How low can the lattice energy of rigid-ion Ge₂N₂S be, over all crystal structures?

Ions are modelled as classical hard spheres with central point charges: Ge⁴⁺ of radius 0.5 Å, N³⁻ of radius 1.45 Å and S²⁻ of radius 1.85 Å. Two ions that don't overlap have the energy Z_i Z_j/r, with r in Å, so the unit is e²/(4πε₀ Å), about 14.4 eV. The radii only define a model, which needn't reproduce a real compound. Bound E₀, the infimum of the Ewald energy per formula unit over all periodic arrangements with the composition Ge₂N₂S, at any density and with any cell.

Bounds are rounded outwards (lower ones down, upper ones up). Gaps come from the printed bounds.

Onsager spreads each charge over its ion's surface. By Newton's theorem no pair energy changes, and the total with the self-energies Z²/(2R) is a nonnegative field energy. So E₀ ≥ −(32/0.5 + 18/1.45 + 4/1.85)/2 ≈ −(64 + 12.4138 + 2.1622)/2 ≥ −39.3. Shells of like sign may overlap, since that only lowers their repulsion. So the cations' shells can grow by δ if the anions' shrink by δ. The best δ solves 32/(0.5 + δ)² = 18/(1.45 − δ)² + 4/(1.85 − δ)², and δ = 0.59 gives E₀ ≥ −(32/1.09 + 18/0.86 + 4/1.26)/2 ≈ −(29.3578 + 20.9302 + 3.1746)/2 ≥ −26.74.

The contact distances are Ge–Ge 1, Ge–N 1.95, Ge–S 2.35, N–N 2.9, N–S 3.3, S–S 3.7, and the radius ratios are 0.34 and 0.27. Each structure type (or its antitype) below has its free parameters tuned within a range and is shrunk until ions touch. Only the nearest shells are listed.
type | N around Ge | S around Ge | touching, to 0.5% | volume (Å³) | E, at most
La₂O₂S (c/a = 1.89) | 3 at 2.15, 1 at 2.18 | 3 at 3.14, 3 at 4.85 | N–N, N–S, S–S | 83.1 | −19.48
The first is P-3m1 with a = 3.703 and c/a = 1.89, Ge at (1/3, 2/3, 0.328), N at (1/3, 2/3, 0.64), S at (0, 0, 0).
The La₂O₂S type lies 7.26 above the better smearing bound. No shells overlap in it, so all of that is field energy.

More generally, replace each pair energy by a smooth h_ij(r) that is no larger beyond contact. If the matrix of Fourier transforms ĥ_ij(k) is positive semidefinite, the sum of h over all pairs and self-pairs is a sum of squares over k, so E₀ ≥ −[2h_GeGe(0) + 2h_NN(0) + h_SS(0)]/2. A semidefinite program takes h_ij as a Gaussian-smoothed pair energy plus a polynomial in r² times a Gaussian, and interval arithmetic verifies it. Its dual is the relaxed optimum, a set of neighbour shells (uncertified, and counted only above 0.02 neighbours) that no crystal need have. Gaps are relative to the best lattice energy found.
method | N touching Ge | S touching Ge | h_GeGe(0), h_NN(0), h_SS(0) | lower bound | gap | seconds (per Gaussian width)
ionic radii | – | – | 32.000, 6.207, 2.162 | −39.3 | 102% | –
shifted radii | – | – | 14.679, 10.465, 3.175 | −26.74 | 37% | –
degree 3 | 4.6 | 1.88 | 10.976, 10.449, 3.459 | −23.16 | 19% | 1.7
degree 7 | 4.15 | 1.19 | 10.744, 10.102, 3.117 | −22.41 | 15% | 2.8
degree 15 | 4.1 | 1.14 | 10.7183, 10.0791, 3.0861 | −22.35 | 15% | 3.4
degree 23 | 4.1 | 1.13 | 10.717, 10.079, 3.085 | −22.34 | 15% | 6.9
So −22.34 ≤ E₀ ≤ −19.48.

nearest shells | relaxed optimum | La₂O₂S type
Ge around Ge | 11.3 at 3.35, 2.87 at 4.10 | 3 at 3.22, 6 at 3.70
N around Ge | 4.1 at 1.95, 11.8 at 3.74 | 3 at 2.15, 1 at 2.18
S around Ge | 1.13 at 2.35, 2.82 at 4.16 | 3 at 3.14, 3 at 4.85
N around N | 11.3 at 2.90, 8.74 at 4.37 | 3 at 2.90, 6 at 3.70
S around N | 3.14 at 3.30, 2.07 at 4.81 | 3 at 3.30, 6 at 4.96
S around S | 0.46 at 5.24, 12.4 at 7.73 | 6 at 3.70, 6 at 6.41
Without the hard cores between like charges, the bound falls to −23.89, and the optimum has N–N pairs at 2.27 and N–S pairs at 2.76.